Casimir bounds for a Heisenberg magnet on an infinite decorated chain of four sites per cell

Site i has spin sᵢ and spin vector Sᵢ (ħ = 1). H is the sum of h over all shifts of the site numbers by multiples of 4. Enclose the ground-state energy per cell, e₀, for
  (a) h = 3S₁·S₂ + S₁·S₄ + S₃·S₄ + 3S₃·S₇ + 2S₃·S₈ + 3S₄·S₆, with all spins 1
  (b) h = S₁·S₂ + 2S₁·S₄ + S₃·S₄ + S₃·S₇ + S₃·S₈ + 2S₄·S₆, with all spins 1/2

Bounds are rounded outwards (lower ones down, upper ones up). Percentages come from the rounded numbers as printed.

(a) Giving each term its own lowest eigenvalue, e₀ ≥ −26. Larger blocks can do better, and the addition of angular momenta solves some of them. Translates of a term count as the same term.

If the spins of two groups of sites add up to p ≥ q, the scalar product of their spin vectors is at least −q(p + 1). Allowing stars (a site with some of its neighbours), write h as the sum of the left sides in
  (1/2)S₁·(S₂ + S₄) ≥ −(1/2)·1·3 = −3/2
  (5/2)S₆·(S₄ + S₅) ≥ −(5/2)·1·3 = −15/2
  (1/2)S₇·(S₃ + S₁₁ + S₁₂) ≥ −(1/2)·1·4 = −2
  S₇·(S₃ + S₈ + S₁₁ + S₁₂) ≥ −1·5 = −5
  (1/2)S₈·(S₃ + S₅ + S₁₀) ≥ −2
The shared terms add up: 1/2 + 5/2 = 3 for S₁·S₂; 1/2 + 1/2 = 1 for S₁·S₄; 5/2 + 1/2 = 3 for S₄·S₆; (1/2)·2 + 1·2 = 3 for S₃·S₇; 1/2 + 1 + 1/2 = 2 for S₃·S₈. So e₀ ≥ −18.

Over all pairs of a group with total spin S, Σ Sᵢ·Sⱼ = [S(S+1) − Σ sᵢ(sᵢ+1)]/2. Allowing fully connected groups, write h as the sum of the left sides in
  (1/2)S₁·(S₂ + S₄) ≥ −3/2
  (5/2)S₆·(S₄ + S₅) ≥ −15/2
  (1/2)S₇·(S₃ + S₁₁) ≥ −3/2
  (1/2)S₇·(S₃ + S₁₁ + S₁₂) ≥ −2
  (1/2)S₈·(S₃ + S₅ + S₁₀) ≥ −2
  S₃·S₇ + S₃·S₈ + S₇·S₈ ≥ (0 − 3·2)/2 = −3
Here 1/2 + 5/2 = 3 for S₁·S₂; 1/2 + 1/2 = 1 for S₁·S₄; 5/2 + 1/2 = 3 for S₄·S₆; (1/2)·2 + (1/2)·2 + 1 = 3 for S₃·S₇; 1/2 + 1/2 + 1 = 2 for S₃·S₈. So e₀ ≥ −35/2 = −17.5.

For an upper bound, take the state, repeated every eight sites, with
  S₁₀ and S₈ + S₉ (spin 2) coupled to spin 1 up, with scalar product −3 and ⟨S₈ᶻ⟩ = ⟨S₉ᶻ⟩ = 3/4, ⟨S₁₀ᶻ⟩ = −1/2
  S₄ + S₅ (spin 2) and S₆ coupled to spin 1 down, with scalar product −3 and ⟨S₄ᶻ⟩ = ⟨S₅ᶻ⟩ = −3/4, ⟨S₆ᶻ⟩ = 1/2
  S₃ᶻ = −1, S₇ᶻ = 1
In a group of sites at its largest spin p, Sᵢ acts as sᵢ/p times the group's spin, and an inner bond gives sᵢsⱼ. The moments follow from a rule: if spins p and q are coupled to total spin S with Sᶻ = S, the first has the mean z component [S(S+1) + p(p+1) − q(q+1)]/(2S + 2). A bond between separate factors of the state gives ⟨Sᵢᶻ⟩⟨Sⱼᶻ⟩. Two cells give e₀ ≤ [3·(−3/2) + (3/4)·(−3/4) + (−1)·(−3/4) + 3·(−1) + 2·(−1)·(3/4) + 3·(−3/2) + 3·(−3/2) + (−3/4)·(3/4) + 3/4 + 3·(−1) + 2·(−3/4) + 3·(−3/2)]/2 = −213/16 = −13.3125.

Hence −17.5 ≤ e₀ ≤ −13.3125, a gap of 31% of the trial energy's depth below the spectrum's mean (at 0).

(b) Term by term, e₀ ≥ −6.

Allowing stars, write h as the sum of the left sides in
  (1/2)S₁·(S₂ + S₄) ≥ −(1/2)·(1/2)·2 = −1/2
  (1/2)S₆·(S₄ + S₅) ≥ −1/2
  (1/2)S₇·(S₃ + S₈ + S₁₁ + S₁₂) ≥ −(1/2)·(1/2)·3 = −3/4
  S₄·(S₁ + S₆) ≥ −(1/2)·2 = −1
  (1/2)S₈·(S₃ + S₅ + S₇ + S₁₀) ≥ −3/4
Here 1/2 + 1/2 = 1 for S₁·S₂, S₃·S₄, S₃·S₈; 1/2 + 1 + 1/2 = 2 for S₁·S₄, S₄·S₆; (1/2)·2 = 1 for S₃·S₇. So e₀ ≥ −7/2 = −3.5.

Allowing fully connected groups, write h as the sum of the left sides in
  (1/2)S₁·(S₂ + S₄) ≥ −1/2
  (1/2)S₆·(S₄ + S₅) ≥ −1/2
  (3/2)S₄·(S₁ + S₆) ≥ −(3/2)·(1/2)·2 = −3/2
  S₃·S₇ + S₃·S₈ + S₇·S₈ ≥ (3/4 − 3·(3/4))/2 = −3/4
Here 1/2 + 1/2 = 1 for S₁·S₂; 1/2 + 3/2 = 2 for S₁·S₄, S₄·S₆. So e₀ ≥ −13/4 = −3.25.

For an upper bound, take the state, repeated every eight sites, with
  S₁ + S₆ (spin 1) and S₄ coupled to spin 1/2 down, with scalar product −1 and ⟨S₁ᶻ⟩ = ⟨S₆ᶻ⟩ = −1/3, ⟨S₄ᶻ⟩ = 1/6
  S₅ + S₁₀ (spin 1) and S₈ coupled to spin 1/2 up, with scalar product −1 and ⟨S₅ᶻ⟩ = ⟨S₁₀ᶻ⟩ = 1/3, ⟨S₈ᶻ⟩ = −1/6
  the singlet S₇·S₁₁ = −3/4
Two cells give e₀ ≤ [(−1/3)·(1/3) + 2·(−1/2) + 2·(−1/2) + (1/3)·(−1/3) + 2·(−1/2) − 3/4 + 2·(−1/2)]/2 = −179/72 ≤ −2.4861.

Hence −3.25 ≤ e₀ ≤ −2.4861, a gap of 31% of the trial energy's depth below the spectrum's mean (at 0). A ring of 12 sites gives −2.669 (uncertified).